Local energies for a lattice exciton on a graph of five sites and seven bonds

The bonds ⟨ij⟩ are 1–2, 1–3, 1–4, 2–3, 2–4, 3–4, 4–5. An electron hops with amplitude −t and a hole with −t′. They have energy U on the same site and V on bonded sites. Enclose the lowest eigenvalue E₀ for
  (a) t = 1; t′ = 2; U = −3; V = −1
  (b) t = 1; t′ = 3; U = −12; V = −2

Bounds are rounded outwards (lower ones down, upper ones up). Percentages come from the rounded numbers as printed.

(a) Let ψ depend on the particles' sites, in the order named. No off-diagonal element is positive, so by Perron–Frobenius some ground state is nonnegative and has every symmetry. Up to the site permutations (1 2 3) and (1 2), the amplitudes (with their weights) are ψ₁ on [1,1] (3), ψ₂ on [1,2] (6), ψ₃ on [1,4] (3), ψ₄ on [1,5] (3), ψ₅ on [4,1] (3), ψ₆ on [4,4] (1), ψ₇ on [4,5] (1), ψ₈ on [5,1] (3), ψ₉ on [5,4] (1), ψ₁₀ on [5,5] (1). The weight w counts the configurations that share an amplitude. H is symmetric for the squared norm Σ wψ², and ⟨H⟩ = Σ wψ(Hψ)/Σ wψ². On the amplitudes, H acts as
  (Hψ)₁ = −3ψ₁ − 6ψ₂ − 2ψ₃ − ψ₅
  (Hψ)₂ = −3ψ₁ − 4ψ₂ − 2ψ₃ − ψ₅
  (Hψ)₃ = −2ψ₁ − 4ψ₂ − 3ψ₃ − 2ψ₄ − ψ₆
  (Hψ)₄ = −2ψ₃ − 2ψ₄ − ψ₇
  (Hψ)₅ = −ψ₁ − 2ψ₂ − 5ψ₅ − 2ψ₆ − ψ₈
  (Hψ)₆ = −3ψ₃ − 6ψ₅ − 3ψ₆ − 2ψ₇ − ψ₉
  (Hψ)₇ = −3ψ₄ − 2ψ₆ − ψ₇ − ψ₁₀
  (Hψ)₈ = −ψ₅ − 4ψ₈ − 2ψ₉
  (Hψ)₉ = −ψ₆ − 6ψ₈ − ψ₉ − 2ψ₁₀
  (Hψ)₁₀ = −ψ₇ − 2ψ₉ − 3ψ₁₀
The row sums are −12, −10, −12, −5, −11, −15, −7, −7, −10, −6, so E₀ ≥ −15 (Gershgorin).

For any positive ψ, the lowest level is a weighted average of the entry-by-entry ratios Hψ/ψ, as the overlap of ψ with that nonnegative ground state shows. So the least ratio is a lower bound (Barta), while ⟨H⟩ is an upper bound. ψ = (5, 4, 5, 2, 5, 6, 2, 2, 2, 1) gives Hψ = (−54, −46, −51, −16, −52, −69, −21, −17, −22, −9), with ratios −10.8, −11.5, −10.2, −8, −10.4, −11.5, −10.5, −8.5, −11, −9. The least gives E₀ ≥ −23/2 = −11.5, and ⟨H⟩ = (−810 − 1104 − 765 − 96 − 780 − 414 − 42 − 102 − 44 − 9)/(75 + 96 + 75 + 12 + 75 + 36 + 4 + 12 + 4 + 1) = −2083/195 ≤ −10.6820.

ψ = (13, 11, 12, 4, 12, 16, 5, 3, 4, 2) gives Hψ = (−141, −119, −130, −37, −130, −170, −51, −32, −42, −19), with ratios of about −10.85, −10.82, −10.83, −9.25, −10.83, −10.625, −10.2, −10.67, −10.5, −9.5. The least gives E₀ ≥ −141/13 ≥ −10.8462, and ⟨H⟩ = (−5499 − 7854 − 4680 − 444 − 4680 − 2720 − 255 − 288 − 168 − 38)/(507 + 726 + 432 + 48 + 432 + 256 + 25 + 27 + 16 + 4) ≤ −10.7666.

Hence −10.8462 ≤ E₀ ≤ −10.7666, a gap of 1.0% of the trial energy's depth below the best unsymmetrized configuration (at −3). Numerically (uncertified) E₀ ≈ −10.7750, so the lower bound has 89% of the slack.

(b) Now
  (Hψ)₁ = −12ψ₁ − 8ψ₂ − 3ψ₃ − ψ₅
  (Hψ)₂ = −4ψ₁ − 6ψ₂ − 3ψ₃ − ψ₅
  (Hψ)₃ = −3ψ₁ − 6ψ₂ − 4ψ₃ − 3ψ₄ − ψ₆
  (Hψ)₄ = −3ψ₃ − 2ψ₄ − ψ₇
  (Hψ)₅ = −ψ₁ − 2ψ₂ − 8ψ₅ − 3ψ₆ − ψ₈
  (Hψ)₆ = −3ψ₃ − 9ψ₅ − 12ψ₆ − 3ψ₇ − ψ₉
  (Hψ)₇ = −3ψ₄ − 3ψ₆ − 2ψ₇ − ψ₁₀
  (Hψ)₈ = −ψ₅ − 6ψ₈ − 3ψ₉
  (Hψ)₉ = −ψ₆ − 9ψ₈ − 2ψ₉ − 3ψ₁₀
  (Hψ)₁₀ = −ψ₇ − 3ψ₉ − 12ψ₁₀
The row sums are −24, −14, −17, −6, −15, −28, −9, −10, −15, −16, so E₀ ≥ −28.

ψ = (5, 3, 3, 1, 3, 6, 2, 1, 2, 2) gives Hψ = (−96, −50, −54, −13, −54, −116, −27, −15, −25, −32), with ratios of about −19.2, −16.67, −18, −13, −18, −19.33, −13.5, −15, −12.5, −16. The least gives E₀ ≥ −58/3 ≥ −19.3334, and ⟨H⟩ = (−1440 − 900 − 486 − 39 − 486 − 696 − 54 − 45 − 50 − 64)/(75 + 54 + 27 + 3 + 27 + 36 + 4 + 3 + 4 + 4) = −1420/79 ≤ −17.9746.

ψ = (16, 8, 9, 2, 9, 19, 4, 2, 3, 2) gives Hψ = (−292, −148, −157, −35, −163, −351, −73, −30, −49, −37), with ratios of about −18.25, −18.5, −17.44, −17.5, −18.11, −18.47, −18.25, −15, −16.33, −18.5. The least gives E₀ ≥ −37/2 = −18.5, and ⟨H⟩ = (−14016 − 7104 − 4239 − 210 − 4401 − 6669 − 292 − 180 − 147 − 74)/(768 + 384 + 243 + 12 + 243 + 361 + 16 + 12 + 9 + 4) = −1037/57 ≤ −18.1929.

Hence −18.5 ≤ E₀ ≤ −18.1929, a gap of 5.0% of the trial energy's depth below the best unsymmetrized configuration (at −12). Numerically E₀ ≈ −18.2083, so the lower bound has 95% of the slack.